Two qubits, and two modes with transverse and longitudinal coupling

With Pauli matrices X, Y, Z and untruncated oscillators a and b, in units of a's quantum,
H = 0.5(Z₁ + Z₂) + a†a + 2b†b + 0.3(X₁ + X₂)(a + a†) + (0.6Z₁ + 0.3Z₂)(b + b†).
Bound the ground energy E from below, by sums of squares and by constraints on the ground state's moments.

Bounds are rounded outwards (lower ones down, upper ones up). Gaps and percentages come from the printed numbers, unless stated otherwise.

H is real and commutes with Z₁Z₂(−1)^(a†a). A Ritz state with up to 8 quanta gives E ≤ −1.48228059, which is S ≈ 0.482 below the uncoupled level at −1.000. Dropping the squares A†A with A = 0.3(X₁ + X₂) + a and 2A†A with A = 0.3Z₁ + 0.15Z₂ + b leaves −0.405 + 0.5(Z₁ + Z₂) − 0.18(X₁X₂ + Z₁Z₂), so E ≥ −1.6011, a gap of 0.25 S.

Any other squares A†A may be dropped too, if what remains acts on the qubits alone. Letting A combine a, a†, b, b† and qubit operators of the same symmetry gives −1.4926, closing 91% of that gap. Further terms in A, the best pair first, with the runners-up in brackets:
X₁b and X₁b†: −1.4877, 95% closed (in their place, the pair with X₁a would reach about −1.4877 and that with iY₁b −1.4880).
iY₁b and iY₁b†: −1.4838, 99% closed (in their place, the pair with iY₁Z₂b would reach about −1.4858 and that with Z₁Z₂a −1.4862).
X₁X₂a and X₁X₂a†: −1.48293, 99% closed (in their place, the pair with Z₁Z₂a would reach about −1.48301 and that with Z₂a −1.48305).
Z₁X₂b and Z₁X₂b†: −1.48255, 99.8% closed (in their place, the pair with Z₁a would reach about −1.48255 and that with iX₁Y₂a −1.48255).

Pruned and rounded, such a certificate is H = R + Σ Qᵢⱼvᵢ†vⱼ, with Q positive semidefinite and given by its lower triangle:
v = (X₁, iY₁, X₂, iY₂, X₁Z₂, a, a†, X₁b, X₁b†),
Q = [0.286; −0.24, 0.39; 0.145, −0.107, 0.26; −0.132, 0.113, −0.235, 0.232; 0.025, −0.114, 0.025, −0.032, 0.051; 0.214, −0.092, 0.22, −0.087, −0.022, 0.955; 0.086, −0.092, 0.08, −0.087, 0.022, 0, 0.045; 0.001, −0.596, −0.003, −0.01, 0.297, −0.006, 0.045, 1.995; −0.001, −0.004, 0.003, −0.01, 0.003, −0.045, 0.006, 0, 0.004].
v = (b),
Q = [0.001].
Expanding reproduces H's terms with oscillators, for example:
X₁a: 0.214 + 0.086 = 0.3
X₂a: 0.22 + 0.08 = 0.3
Z₁b: 0.596 + 0.004 = 0.6
Z₂b: 0.297 + 0.003 = 0.3
a†a: 0.955 + 0.045 = 1
b†b: 1.995 + 0.004 + 0.001 = 2
b: 0.001 − 0.001 = 0
iY₁a: 0.092 − 0.092 = 0
iY₂a: 0.087 − 0.087 = 0
X₁Z₂a: −0.022 + 0.022 = 0
What remains is R = −1.268 + 0.02(Z₁ − Z₂) − 0.226(X₁X₂ + Y₁Y₂) − 0.228Z₁Z₂, whose lowest eigenvalue gives E ≥ −1.496. This short version closes 88% of the first gap.

Allowing every A that is linear in the oscillators is the same as minimizing ⟨H⟩ over moments of degree 2 with all ⟨A†A⟩ ≥ 0, and gives −1.482344. An eigenstate also has ⟨[H, O]⟩ = 0, which that optimum violates. Of the most violated cases, these four gain most, with shares from unrounded bounds:
[H, Y₁Y₂b] = −0.6iX₁Y₂ − 0.3iY₁X₂ − i(X₁Y₂b + Y₁X₂b) − 2Y₁Y₂b + 0.6i(Y₁Z₂ab + Y₁Z₂a†b + Z₁Y₂ab + Z₁Y₂a†b − Y₁X₂b² − Y₁X₂b†b) − 1.2i(X₁Y₂b² + X₁Y₂b†b) has the mean 0.0012. Imposed alone, it closes under 1% of what is left.
[H, Z₁b] = −0.6 − 0.3Z₁Z₂ − 2Z₁b − 0.6i(Y₁ab + Y₁a†b) has the mean 5.6e-4. Imposed alone, it closes under 1% of what is left.
[H, Z₁Z₂b] = −0.3Z₁ − 0.6Z₂ − 2Z₁Z₂b − 0.6i(Y₁Z₂ab + Y₁Z₂a†b + Z₁Y₂ab + Z₁Y₂a†b) has the mean −5.6e-4. Imposed alone, it closes under 1% of what is left.
[H, X₁X₂b] = 0.3iX₁Y₂ + 0.6iY₁X₂ − 2X₁X₂b + i(X₁Y₂b + Y₁X₂b) + 0.6i(X₁Y₂b² + X₁Y₂b†b) + 1.2i(Y₁X₂b² + Y₁X₂b†b) has the mean −8.0e-4. Imposed alone, it closes under 1% of what is left.
A ground state has ⟨O†[H, O]⟩ ≥ 0 as well, since O cannot lower its energy. The cases that limit the fourth moments are
O = a²: ⟨0.6(X₁a†²a + X₂a†²a) + 2a†²a²⟩ ≤ 0.
O = ab: ⟨0.6Z₁a†b†a + 0.3(Z₂a†b†a + X₁a†b†b + X₂a†b†b) + 3a†b†ab⟩ ≤ 0.
O = b²: ⟨1.2Z₁b†²b + 0.6Z₂b†²b + 4b†²b²⟩ ≤ 0.

In the table O runs over the products whose commutator fits the degree, and ⟨Oᵢ†[H, Oⱼ]⟩ is a positive matrix.
constraints | moments | lower bound | gap/S | time
degree 2: squares | 65 | −1.482344 | 1.3e-4 | 30 ms
and [H, O] | 65 | −1.482326 | 9.4e-5 | 30 ms
and O†[H, O] | 65 | −1.482326 | 9.4e-5 | 60 ms
degree 4: squares alone | 291 | −1.482344 | 1.3e-4 | 0.4 s
and O†[H, O] for O = a², ab, b² | 291 | −1.4822822 | 3.3e-6 | 0.3 s
and [H, O] | 291 | −1.48228137 | 1.6e-6 | 0.4 s
and O†[H, O] | 291 | −1.48228060* | 2.1e-8 | 0.9 s
*Proved, but the solver was too inaccurate to tell whether these constraints give more.
Squares of degree 4 alone gain nothing, as their quartic terms cannot cancel. The solver's residuals are bounded with the ground state's ‖aᵏψ‖ ≤ 0.6ᵏ and ‖bᵏψ‖ ≤ 0.45ᵏ, which follow from taking those powers for O. Maximizing ⟨H⟩ under the last row's constraints gives E ≤ −1.4822805 with no trial state.

With ⟨H⟩ held below the Ritz bound, the sixth row encloses these moments of the equal mixture of ground states:
moment | first row's optimum (uncertified) | proved
⟨Z₁⟩ | −0.965 | [−0.9656, −0.9655]
⟨Z₂⟩ | −0.960 | [−0.9600, −0.9599]
⟨X₁a⟩ | −0.137 | [−0.1373, −0.1372]
⟨X₂a⟩ | −0.152 | [−0.1517, −0.1515]
⟨Z₁b⟩ | −0.429 | [−0.4289, −0.4288]
⟨Z₂b⟩ | −0.423 | [−0.4232, −0.4231]
⟨a²⟩ | 0.087 | [0.0866, 0.0867]
⟨a†a⟩ | 0.042 | [0.0421, 0.0422]
⟨b†b⟩ | 0.190 | [0.1901, 0.1902]